An electron in a layer with image forces and a magnetic field: Temple and Lehmann bounds

In effective atomic units, H = −½ d²/dz² − 0.25/z + 8z² acts in the 1D continuum region 0 < z < 1, with ψ = 0 on both walls. The 1/z term is the attraction to an image charge. A magnetic field B = 4 lies in the plane of the walls, and the momentum along them centres its parabola at z = 0. Enclose E, the lowest level.

Bounds, including intermediate ones, are rounded outwards (lower ones down, upper ones up). Gaps and percentages come from the printed numbers.

If E < ρ ≤ E₂, the second level, then (H − E)(H − ρ) ≥ 0. That gives Temple's E ≥ ⟨H⟩ − variance/(ρ − ⟨H⟩) whenever ⟨H⟩ < ρ. The term 8z² is at least 0. Removing the wall at z = 1 lowers every level, to the Coulomb level n = 2, so E₂ ≥ −0.25²/(2·2²) ≥ −0.007813. A share 0.04 of the kinetic energy holds −0.25/z above its level n = 1, −0.03125/0.04. The other 0.96 sees the empty cavity, whose second level exceeds 19.73, so E₂ ≥ 0.96·19.73 − 0.03125/0.04 ≥ 18.15. The tangent 0.25/z ≤ (3/32)/z² + 1/6 turns the empty cavity's Bessel order 1/2 into 1/4. That function's second positive zero exceeds 5.906, so E₂ ≥ 5.906²/2 − 1/6 ≥ 17.27. Rounding down, take ρ = 18.

Put z = x and write ψ = f(x). On 0 < x < 1,
  Hf = [−2x f″ − (1 − 32x³)f]/(4x).
The measure is dx, and f needs f(0) = 0 and f(1) = 0. The first three basis functions are
  f₁ = x − x²,  Hf₁ = 3/4 + (1/4)x + 8x³ − 8x⁴
  f₂ = x² − x³,  Hf₂ = −1 + (11/4)x + (1/4)x² + 8x⁴ − 8x⁵
  f₃ = x³ − x⁴,  Hf₃ = −3x + (23/4)x² + (1/4)x³ + 8x⁵ − 8x⁶
i, j | ⟨fᵢ, fⱼ⟩ | ⟨fᵢ, Hfⱼ⟩ | ⟨Hfᵢ, Hfⱼ⟩
1, 1 | 1/30 | 373/1680 | 8861/5040
1, 2 | 1/60 | 103/840 | 25601/20160
2, 2 | 1/105 | 95/1008 | 185771/110880
1, 3 | 1/105 | 391/5040 | 124193/110880
2, 3 | 1/168 | 22/315 | 349667/221760
3, 3 | 1/252 | 6379/110880 | 1236227/720720

Alone, f₁ has ⟨H⟩ = 373/56 ≈ 6.6607 and variance 8.379. Subtracting 8.379/11.34 ≈ 0.7389 gives E ≥ 5.921.
The 2×2 secular equation 336ε² − 9896ε + 49867 = 0 has roots 6.4530 and 23.000 (rounded up), so E ≤ 6.4530. Lehmann's vector, which maximizes the Temple bound, is near
  f = 3f₁ − f₂ = 3x − 4x² + x³,
  Hf = 13/4 − 2x − (1/4)x² + 24x³ − 32x⁴ + 8x⁵,
with ⟨H⟩ = 3419/528 ≈ 6.475 and variance 5.221. Subtracting 5.221/11.53 ≈ 0.453 gives E ≥ 6.022.
The 3×3 secular equation ε³ − 82.1326ε² + 1691.19ε − 7720.80 ≈ 0 has roots 6.3990, 22.790 and 52.945 (rounded up), so E ≤ 6.3990. Lehmann's vector is near
  f = 4f₁ + 3f₂ − 4f₃ = 4x − x² − 7x³ + 4x⁴,
  Hf = (85/4)x − (89/4)x² + 31x³ − 8x⁴ − 56x⁵ + 32x⁶,
with ⟨H⟩ = 227593/35200 ≈ 6.4657 and variance 1.422. Subtracting 1.422/11.53 ≈ 0.1233 gives E ≥ 6.342.

More polynomials close the gap, which is given relative to Δ = E₂ − E ≈ 15.2:
functions | Ritz upper | Temple with Ritz's vector | Lehmann lower | gap/Δ | seconds
1 | 6.67 | 5.92 | 5.92 | 0.049 | 0.002
2 | 6.46 | 5.97 | 6.02 | 0.029 | 0.003
3 | 6.399 | 6.246 | 6.346 | 0.0035 | 0.005
4 | 6.3877 | 6.3820 | 6.3850 | 1.8e-4 | 0.004
6 | 6.3874958 | 6.3874855 | 6.3874917 | 2.7e-7 | 0.007
8 | 6.387495682 | 6.387495639 | 6.387495666 | 1.1e-9 | 0.01

The lower bound that each floor gives, with three functions (the last is min Hψ/ψ for a polynomial with one node):
floor | ρ | Lehmann
free atom | −0.007813 | no bound
shared kinetic energy | 18.15 | 6.3482
inverse-square tangent | 17.27 | 6.3385
local energy | 21.5 | 6.3800
At ρ = 18, raising the lower bound from 6.346 to 6.387495666 closes 78% of the 3-function gap.

The lowest level of H + gz is concave in g, with slope ⟨z⟩. Local-energy bounds put it above 6.433374 at g = 0.1, above 6.341575 at g = −0.1 and below 6.387496 at g = 0. The two chords give 0.45878 ≤ ⟨z⟩ ≤ 0.45921.